Critical couplings of the well e^(−r) + 10e^(−3r/2), from Birman–Schwinger traces

In the continuum in three dimensions, H = −∇² − g v(r) (ħ = 1, mass ½), with v(r) = e^(−r) + 10e^(−3r/2). Bound states with ℓ = 0 appear at couplings g₁ < g₂ < …. Bound the first two from the sums Tₙ = Σⱼ gⱼ⁻ⁿ, then repeat for v multiplied by e^(−r) and for v multiplied by r.

Bounds are rounded outwards (lower ones down, upper ones up). Percentages come from the printed numbers.

At zero energy the reduced radial function obeys f″ = −g v f. Starting from f(∞) = 1, it is regular when the Jost function D(g) = f(0) vanishes. In f = Σ(−g)ⁿfₙ, with f₀ = 1, each fₙ₊₁ is v fₙ integrated twice from infinity. With D = Σ(−g)ⁿdₙ:

v f₀ = e^(−r) + 10e^(−3r/2)
f₁ = e^(−r) + 40e^(−3r/2)/9
d₁ = 1 + 40/9 = 49/9 ≈ 5.444444
v f₁ = e^(−2r) + 130e^(−5r/2)/9 + 400e^(−3r)/9
f₂ = e^(−2r)/4 + 104e^(−5r/2)/45 + 400e^(−3r)/81
d₂ = 1/4 + 104/45 + 400/81 = 12149/1620 ≈ 7.499383
v f₂ = e^(−3r)/4 + 433e^(−7r/2)/90 + 2272e^(−4r)/81 + 4000e^(−9r/2)/81
f₃ = e^(−3r)/36 + 866e^(−7r/2)/2205 + 142e^(−4r)/81 + 16000e^(−9r/2)/6561
d₃ = 1/36 + 866/2205 + 142/81 + 16000/6561 = 29655821/6429780 ≈ 4.612261
v f₃ = e^(−4r)/36 + 2957e^(−9r/2)/4410 + 22546e^(−5r)/3969 + 131020e^(−11r/2)/6561 + 160000e^(−6r)/6561
f₄ = e^(−4r)/576 + 5914e^(−9r/2)/178605 + 22546e^(−5r)/99225 + 524080e^(−11r/2)/793881 + 40000e^(−6r)/59049
d₄ = 1/576 + 5914/178605 + 22546/99225 + 524080/793881 + 40000/59049 ≈ 1.599622
d₅ ≈ 0.3556287

Decimals are shown rounded, and later steps use unrounded values. D is the determinant Π(1 − g/gⱼ) of a positive kernel, so T₁ = d₁, T₂ = d₁T₁ − 2d₂, and so on by Newton's identities:

T₂ = 2401/81 − 12149/810 = 11861/810 ≈ 14.64321
T₃ = 581189/7290 − 595301/14580 + 29655821/2143260 = 5650807/107163 ≈ 52.73095
T₄ ≈ 287.0907 − 109.8150 + 25.11120 − 6.398488 ≈ 195.9884
T₅ ≈ 732.2058

Positivity means Tₙ^(−1/n) < g₁ < Tₙ₋₁/Tₙ. By Bonferroni's inequalities, the first zero of D cut off at order n is a lower bound for odd n and an upper one for even n. A validated node count gives 0.26736018 < g₁ < 0.26736019, and brackets give each printed bound's relative error, from the middle of that interval.

n | Tₙ^(−1/n) | Tₙ₋₁/Tₙ | zero at order n
1 | 0.183 (32%) | none | 0.183 (32%)
2 | 0.2613 (2.3%) | 0.372 (39%) | none
3 | 0.26667 (0.26%) | 0.278 (4.0%) | 0.2641 (1.2%)
4 | 0.267265 (0.036%) | 0.2691 (0.65%) | 0.26757 (0.078%)
5 | 0.267345 (0.0057%) | 0.26767 (0.12%) | 0.2673517 (0.0032%)

Four traces also define a 2×2 Ritz problem, (T₁ − gT₂)(T₃ − gT₄) = (T₂ − gT₃)², or g² − 3.300619g + 0.8133215 = 0. Its roots G₁ ≈ 0.26821 and G₂ ≈ 3.0324 give g₁ ≤ 0.26821, 2.0 times closer than T₃/T₄, and g₂ ≤ 3.04. Taking G₂⁻⁴ ≈ 0.0118 out of T₄ raises that trace's bound from 0.2672651 to g₁ ≥ 0.2672692, which removes 4.3% of its error. Taking G₁⁻² ≈ 13.901 out of T₂ gives g₂ ≥ 1.16, which is 16% below the node count's g₂ ≈ 1.3872.

For v multiplied by e^(−r):
v f₀ = e^(−2r) + 10e^(−5r/2)
f₁ = e^(−2r)/4 + 8e^(−5r/2)/5
d₁ = 1/4 + 8/5 = 37/20 = 1.85
v f₁ = e^(−4r)/4 + 41e^(−9r/2)/10 + 16e^(−5r)
f₂ = e^(−4r)/64 + 82e^(−9r/2)/405 + 16e^(−5r)/25
d₂ = 1/64 + 82/405 + 16/25 = 111209/129600 ≈ 0.8580941
v f₂ = e^(−6r)/64 + 4649e^(−13r/2)/12960 + 5396e^(−7r)/2025 + 32e^(−15r/2)/5
f₃ = e^(−6r)/2304 + 4649e^(−13r/2)/547560 + 5396e^(−7r)/99225 + 128e^(−15r/2)/1125
d₃ = 1/2304 + 4649/547560 + 5396/99225 + 128/1125 ≈ 0.1770837
d₄ ≈ 0.02056806
T₂ = 1369/400 − 111209/64800 = 110569/64800 ≈ 1.706312
T₃ = 4091053/1296000 − 4114733/2592000 + 3800985917/7154784000 ≈ 2.100454
T₄ ≈ 3.88583900 − 1.46417609 + 0.32760476 − 0.08227224 ≈ 2.666995
Then g² − 9.724154g + 7.018693 = 0, so 0.78252 ≤ g₁ ≤ 0.7852 and, from T₂, 3.44 ≤ g₂ ≤ 8.94.

For v multiplied by r:
v f₀ = r e^(−r) + 10r e^(−3r/2)
f₁ = (2 + r)e^(−r) + (160/27 + 40r/9)e^(−3r/2)
d₁ = 2 + 160/27 = 214/27 ≈ 7.925926
v f₁ = (2r + r²)e^(−2r) + (700r/27 + 130r²/9)e^(−5r/2) + (1600r/27 + 400r²/9)e^(−3r)
f₂ = (7/8 + r + r²/4)e^(−2r) + (18688/3375 + 5296r/675 + 104r²/45)e^(−5r/2) + (5600/729 + 3200r/243 + 400r²/81)e^(−3r)
d₂ = 7/8 + 18688/3375 + 5600/729 = 10274483/729000 ≈ 14.09394
d₃ ≈ 10.79388, d₄ ≈ 4.581944
T₂ = 45796/729 − 10274483/364500 = 1402613/40500 ≈ 34.63242
T₃ = 150079591/546750 − 1099369681/9841500 + 144615301489697/4465964443500 ≈ 195.1681
T₄ ≈ 1546.888 − 488.1073 + 85.55152 − 18.32778 ≈ 1126.004
Then g² − 2.391037g + 0.3836768 = 0, so 0.172631 ≤ g₁ ≤ 0.17298 and, from T₂, 0.90 ≤ g₂ ≤ 2.22.

In these two cases node counts give g₁ ≈ 0.78278 and 0.172660, and g₂ ≈ 4.1086 and 1.0642, so g₂/g₁ goes from 5.19 to 5.25 and 6.16. Bargmann's 1/T₁ now falls short of g₁ by 31% and 27%, and T₂^(−1/2) by 2.2% and 1.6%.